Building a superpotential for an ion with a frozen exponential core, one function at a time

In the continuum in three dimensions, H = −½∇² + V(r) in atomic units, with V(r) = −6/r − 2(1/r + 6)e^(−12r). Bound the lowest level E with ℓ = 2 and with ℓ = 4 by factorizing H. Errors are relative to the binding energy.

Bounds are rounded outwards (lower ones down, upper ones up). Errors come from the printed numbers, unless stated otherwise.

For ℓ = 2 and any φ(r), let A = d/dr − 3/r + φ. On reduced radial functions H = ½A†A + L, where L = V + ½(φ′ + 6φ/r − φ²), so E ≥ inf L (Barta), as A†A ≥ 0. If the solution of Au = 0 has a finite norm and energy, it gives the upper bound ⟨L⟩. Maximizing inf L is a convex problem. Of 27 candidate terms, each step adds the one that does best and can be rounded and proved in interval arithmetic, with near ties going to the shorter formula. A few of the others, picked by rank, are compared with it, using unrounded and uncertified optima. The tables give each step's bounds, L at a few radii, and the time to round and prove the lower bound. Errors are measured from the middle of the node count's interval.

1. Alone, 1/(5 + r) leaves an error of 7.9%. Using e^(−0.2r) instead would make it 1.3 times as large, and using 1/√r instead would make it 2.4 times as large. With φ = 40/(3(5 + r)), L = −6/r + 40/(r(5 + r)) − 860/(9(5 + r)²) − 2e^(−12r)/r − 12e^(−12r) ≥ −2.16, tightest at r ≈ 1.5. Here u = r³ (5 + r)^(−40/3).
2. Adding r e^(−2r) removes 73% of the error. That gain would be 94% as large with r/(0.25 + r²), 6.2% with a constant and under 1% with 1/(2 + r). With φ = 14.2/(5 + r) − 2.7r e^(−2r), L = −6/r + 42.6/(r(5 + r)) − 107.92/(5 + r)² − 9.45e^(−2r) + 2.7r e^(−2r) + 38.34r e^(−2r)/(5 + r) − 3.645r²e^(−4r) − 2e^(−12r)/r − 12e^(−12r) ≥ −2.044, tightest at r ≈ 1.8. Here u = r³ (5 + r)^(−14.2) exp(−0.675e^(−2r) − 1.35r e^(−2r)).
3. Adding r e^(−0.25r²) removes 61% of the error. That gain would be 93% as large with e^(−0.2r), 36% with r/(25 + r²) and under 1% with 1/r. With φ = 16.5/(5 + r) − 3.4r e^(−2r) − 0.315r e^(−0.25r²), φ′ = −16.5/(5 + r)² + 3.4(2r − 1)e^(−2r) + 0.1575(r² − 2)e^(−0.25r²) and L ≥ −2.018, tightest at r ≈ 1.1 and 2.1.
4. Adding r/(1 + r²) removes 70% of the error. That gain would be 95% as large with e^(−2r). With φ = 14.6/(5 + r) − 4.28r e^(−2r) − 0.496r e^(−0.25r²) + 1.081r/(1 + r²), φ′ = −14.6/(5 + r)² + 4.28(2r − 1)e^(−2r) + 0.248(r² − 2)e^(−0.25r²) − 1.081(1 + r)(r − 1)/(1 + r²)² and L ≥ −2.0062, tightest at r ≈ 1.5 and 2.6.
5. Adding e^(−0.2r) removes 49% of the error. That gain would be 83% as large with r e^(−r²). With φ = 28/(5 + r) − 2.81r e^(−2r) − 0.263r e^(−0.25r²) + 0.655r/(1 + r²) − 2.9328e^(−0.2r), φ′ = −28/(5 + r)² + 2.81(2r − 1)e^(−2r) + 0.1315(r² − 2)e^(−0.25r²) − 0.655(1 + r)(r − 1)/(1 + r²)² + 0.58656e^(−0.2r) and L ≥ −2.0037, tightest at r ≈ 0.78, 1.5 and 2.6.

A validated node count gives −2.0010744 < E < −2.0010743.
step | lower | error | upper | error | L(0.5) | L(1.1) | L(1.7) | L(2.4) | L(4) | time
1 | −2.16 | 7.9% | −1.976 | 1.3% | −0.65 | −2.06 | −2.15 | −1.99 | −1.57 | 30 ms
2 | −2.044 | 2.1% | −1.9921 | 0.45% | −1.937 | −2.012 | −2.043 | −1.996 | −1.643 | 70 ms
3 | −2.018 | 0.85% | −1.9998 | 0.064% | −1.561 | −2.017 | −2.016 | −2.015 | −1.854 | 0.1 s
4 | −2.0062 | 0.26% | −2.00067 | 0.020% | −1.9608 | −2.0025 | −2.0050 | −2.0049 | −1.888 | 0.2 s
5 | −2.0037 | 0.13% | −2.001000 | 0.0037% | −1.9545 | −2.0020 | −2.0034 | −2.0032 | −1.9463 | 0.3 s

Refitting without one term multiplies the final unrounded error by 3.0 (1/(5 + r)), 8.6 (r e^(−2r)), 3.2 (r e^(−0.25r²)), 2.5 (r/(1 + r²)) and 1.9 (e^(−0.2r)). At step 4 the dual optimum (uncertified), the lowest-energy distribution that these terms can't rule out, puts probabilities 0.11, 0.58 and 0.31 at r ≈ 0.712, 1.47 and 2.61. Its ⟨r⟩ ≈ 1.74 and ⟨V⟩ ≈ −4.01 compare with the true 1.75 and −4.01.

For ℓ = 4, L = V + ½(φ′ + 10φ/r − φ²).

1. Alone, e^(−0.05r) leaves an error of 6.0%. Using 1/(20 + r) instead would make it about the same, and using 1/√r instead would make it 1.8 times as large. With φ = 1.6e^(−0.05r), L = −6/r + 8e^(−0.05r)/r − 0.04e^(−0.05r) − 1.28e^(−0.1r) − 2e^(−12r)/r − 12e^(−12r) ≥ −0.763, tightest at r ≈ 4.7.
2. Adding r e^(−0.5r) removes 90% of the error. That gain would be 96% as large with r/(4 + r²). With φ = 1.8e^(−0.05r) − 0.499r e^(−0.5r), L = −6/r + 9e^(−0.05r)/r − 0.045e^(−0.05r) − 1.62e^(−0.1r) − 2.7445e^(−0.5r) + 0.12475r e^(−0.5r) + 0.8982r e^(−0.55r) − 0.1245005r²e^(−r) − 2e^(−12r)/r − 12e^(−12r) ≥ −0.7241, tightest at r ≈ 3.1 and 5.4.
3. Adding 1/(20 + r) removes 39% of the error. That gain would be 90% as large with r/√(400 + r²). With φ = −2e^(−0.05r) − 0.29r e^(−0.5r) + 72.01/(20 + r), φ′ = 0.1e^(−0.05r) + 0.145(r − 2)e^(−0.5r) − 72.01/(20 + r)² and L ≥ −0.7225, tightest at r ≈ 3.3 and 6.1.

A validated node count gives −0.7200001 < E < −0.7200000.
step | lower | error | upper | error | L(2) | L(3.2) | L(4.4) | L(6) | L(9) | time
1 | −0.763 | 6.0% | u ∉ L² | – | −0.465 | −0.708 | −0.761 | −0.744 | −0.646 | 20 ms
2 | −0.7241 | 0.57% | u ∉ L² | – | −0.6826 | −0.7240 | −0.7230 | −0.7229 | −0.6784 | 70 ms
3 | −0.7225 | 0.35% | −0.719912 | 0.012% | −0.6852 | −0.7224 | −0.7214 | −0.7223 | −0.7119 | 0.1 s

At step 2 the dual optimum (uncertified), the lowest-energy distribution that these terms can't rule out, puts probabilities 0.404 and 0.596 at r ≈ 3.04 and 5.52. Its ⟨r⟩ ≈ 4.52 and ⟨V⟩ ≈ −1.45 compare with the true 4.58 and −1.44.

These factorizations alone put the excitation energy between 1.2785 and 1.2838.